Two electrons on a ring with a barrier

Two electrons (ħ = m = 1) move in the continuum on a ring of circumference 16, with −8 ≤ x ≤ 8, in the potential v(x) = 2χ[−0.5, 0.5], where χ is 1 on its interval and 0 elsewhere. They have the softened Coulomb repulsion w(r) = 0.5/√(r² + 0.0625) along the chord r = (16/π)|sin(πΔx/16)|. E is the lowest singlet without flux. What does a flux Φ of half a quantum do?

Bounds, including those on w and one-electron levels, are rounded outwards (lower ones down, upper ones up). Tabulated gaps come from the printed numbers.

The lowest one-electron levels are:
Φ | orbital | free wavenumber | energy to first order in v | certified at least
0 | 1 | 0 | 0 + 0.125 | 0.018
0 | 2, 3 | ±(1/8)π | 0.077 + 0.125 ± 0.122 | 0.079, 0.166
0 | 4, 5 | ±(1/4)π | 0.308 + 0.125 ± 0.113 | 0.317, 0.460
½ | 1, 2 | ±(1/16)π | 0.019 + 0.125 ± 0.124 | 0.019, 0.074
Dropping w gives E ≥ 2 × 0.018 = 0.036, and w ≥ w(16/π) ≥ 0.098 raises that to 0.134.

A preliminary trial state gives E ≤ 0.22. Bazley's inequality w ≥ P[P(w + c)⁻¹P]⁻¹P − c holds for any projection P and shift c > 0. If P keeps the orbital products with energy under the cutoff 0.22 + c, all others stay at or above 0.22, and a finite matrix gives the bound. For the orbitals (1,1) alone, ⟨w⟩ ≈ 0.346 would become 1/2.380 − 0.2 ≈ 0.220 at c = 0.2. The cutoff 0.42 keeps eight singlets and gives 0.210. The best trial state's main configurations in the first eight orbitals have these uncertified weights.
orbitals | energy | in that matrix's lowest state | in the best trial state
(1,1) | 2 × 0.018 = 0.036 | 0.6536 | 0.6255
(2,2) | 2 × 0.079 = 0.158 | 0.2329 | 0.2498
(1,3) | 0.018 + 0.166 = 0.184 | 0.1027 | 0.1113
(3,3) | 2 × 0.166 = 0.332 | 0.0083 | 0.0095
(2,4) | 0.079 + 0.317 = 0.396 | 0.0025 | 0.0029
(4,4) | 2 × 0.317 = 0.634 | left out | 0.0003
all others | – | under 0.0005 | 0.0007

Rayleigh–Ritz gives upper bounds, and gaps are relative to w's effect, 0.176.
c | cutoff | states | lower | upper | gap | time
0.2 | 0.42 | 8 | 0.2108 | 0.2131 | 1.3% | 20 ms
1 | 1.22 | 24 | 0.21176 | 0.21244 | 0.39% | 20 ms
3 | 3.22 | 66 | 0.21202 | 0.21220 | 0.10% | 30 ms
10 | 10.22 | 213 | 0.212093 | 0.212119 | 0.015% | 60 ms
30 | 30.22 | 621 | 0.2121010 | 0.2121092 | 0.0047% | 0.41 s
So 0.2121010 ≤ E ≤ 0.2121092. Even without w, the enclosures of the orbital energies would leave a gap of 2.9×10⁻⁶. The trial state has ⟨w⟩ ≈ 0.123 and largest natural occupations 1.444, 0.506, 0.049, 0.001.

The same method encloses the other states.
state | bound without w | main orbitals and weight | lower | upper | minus E
lowest triplet at Φ = 0 | 0.097 | (1,2), 98% | 0.2191137 | 0.2191203 | [0.0070045, 0.0070193]
lowest singlet at Φ = ½ | 0.038 | (1,1), 59% | 0.2159783 | 0.2159842 | [0.0038691, 0.0038832]
lowest triplet at Φ = ½ | 0.093 | (1,2), 98% | 0.2153353 | 0.2153441 | [0.0032261, 0.0032431]
The flux raises the ground state by between 0.0032261 and 0.0032431. The ground state is a singlet at Φ = 0 and a triplet at Φ = ½.

Other repulsions give:
w | ground state at Φ = 0 | at Φ = ½ | shift
0.05/√(r² + 0.0625) | singlet [0.06782, 0.06784] | singlet [0.07116, 0.07118] | [0.00332, 0.00336]
0.125/√(r² + 0.0625) | singlet [0.10278, 0.10280] | singlet [0.10668, 0.10669] | [0.00388, 0.00391]
0.25/√(r² + 0.0625) | singlet [0.14547, 0.14549] | singlet [0.14953, 0.14955] | [0.00404, 0.00408]
0.75/√(r² + 0.0625) | singlet [0.27174, 0.27176] | triplet [0.27303, 0.27304] | [0.00127, 0.00130]